A particle in an octomino

· · · A
B C D E
F G H ·

A to H are unit squares. Bound the lowest eigenvalue λ of the continuum −∇² in the lettered region, with ψ = 0 on its walls. How is the kinetic energy shared between the directions?

Bounds, including the ranges in percent, are rounded outwards (lower ones down, upper ones up). Gaps and those ranges come from the printed bounds.

Enlarging the region lowers λ, so the enclosing 4×3 box gives λ ≥ π²(1/16 + 1/9) ≥ 1.713. Rounding it into a disc of the same area 8 also lowers it (Faber–Krahn), so λ ≥ 2.4048²π/8 ≥ 2.271. Along a wall-to-wall chord of length ℓ, the kinetic energy is at least π²/ℓ² per unit probability. Summed over the axis-parallel chords through a point, 1/ℓ² is 1/16 + 1/4 = 5/16 in B, C, D and E; 1/9 + 1/4 = 13/36 in F, G and H; 1/4 + 1 = 5/4 in A. So λ ≥ 5π²/16 ≥ 3.084.

The inscribed 3×2 rectangle BCDFGH gives λ ≤ 13π²/36 ≤ 3.565. A better trial state mixes the normalized ground states of two rectangles, each extended by zero: u₁ on BCDFGH (3×2, level 3.565) and u₂ on BCDE (4×1, level 10.49). Where they overlap, (∫uᵢuⱼ, ∫∇uᵢ·∇uⱼ) is (0.534, 1.65) for u₁u₂. These are rounded to the safe side, and ψ = 25u₁ + u₂ has ∫ψ² ≥ 652.7 and ∫|∇ψ|² ≤ 2321.115, so λ ≤ 3.557.

Hersch's method gives each shared edge its own number p, and adds p∫ψ² over that edge to the energy on one side and −p∫ψ² on the other, which changes nothing in total. Each square then separates into intervals with these Robin coefficients at their ends (∞ at walls), and λ is at least the lowest square's level. The table gives each interval's two coefficients and its ground state, with rounded constants and coordinates measured within the square, and adds up the exact levels, each rounded down.

square | x ends: ground state | y ends: ground state | level ≥
A | (∞, ∞): sin(πx) | (−2.57, ∞): sinh(2.54(1−y)) | 9.869 − 6.442 = 3.427
B | (∞, −0.66): sin(0.976x) | (0.01, ∞): sin(1.58(1−y)) | 0.953 + 2.487 = 3.440
C | (0.66, 0.42): cos(0.990x − 0.59) | (−0.01, ∞): sin(1.56(1−y)) | 0.979 + 2.447 = 3.426
D | (−0.42, 1.66): sin(0.617(1−x) + 0.36) | (0.31, ∞): sin(1.75(1−y)) | 0.381 + 3.050 = 3.431
E | (−1.66, ∞): sinh(1.50(1−x)) | (∞, 2.57): sin(2.39y) | −2.261 + 5.721 = 3.460
F | (∞, −0.65): sin(0.990x) | (∞, −0.01): sin(1.56y) | 0.979 + 2.447 = 3.426
G | (0.65, 0.39): cos(0.971x − 0.59) | (∞, 0.01): sin(1.58y) | 0.943 + 2.487 = 3.430
H | (−0.39, ∞): sin(1.27(1−x)) | (∞, −0.31): sin(1.34y) | 1.622 + 1.806 = 3.428

Hence λ ≥ 3.426, set by C and F. Subdividing tightens this. Each row below uses the optimal p on its grid for the lower bound, and Rayleigh–Ritz with piecewise biquadratic functions for the upper one. Graded parts grow as 1:3:5:… from both ends.

parts per side | numbers p | functions | lower | upper | gap/upper | time
1 | 9 | 19 | 3.430 | 3.525 | 2.7% | 7 ms
2 equal | 50 | 101 | 3.464 | 3.500 | 1.0% | 10 ms
4 equal | 228 | 457 | 3.480 | 3.496 | 0.46% | 30 ms
8 equal | 968 | 1937 | 3.4877 | 3.4943 | 0.19% | 0.1 s
8 graded | 968 | 1937 | 3.4905 | 3.4938 | 0.094% | 90 ms
16 graded | 3984 | 7969 | 3.49270 | 3.49362 | 0.026% | 0.6 s

The certificate's 3.426 closes 83% of the gap between the chords' 3.084 and the upper bound 3.49362.

Let T be the ground state's kinetic energy along the x axis. Multiplying that term by t is the same as dividing lengths along the axis by √t, and the new level is at most 3.49362 + (t − 1)T.

t | lower | upper | hence
0.25 | 2.7322 | 2.7327 | T ≤ 1.02
0.64 | 3.1320 | 3.1331 | T ≤ 1.01
0.81 | 3.3030 | 3.3043 | T ≤ 1.01
1.21 | 3.6989 | 3.7009 | T ≥ 0.977
1.44 | 3.9231 | 3.9256 | T ≥ 0.976
4 | 6.2979 | 6.3054 | T ≥ 0.934

With 3.49270 ≤ λ ≤ 3.49362, T is 27% to 29% of λ along x (the best trial state has 28.4%).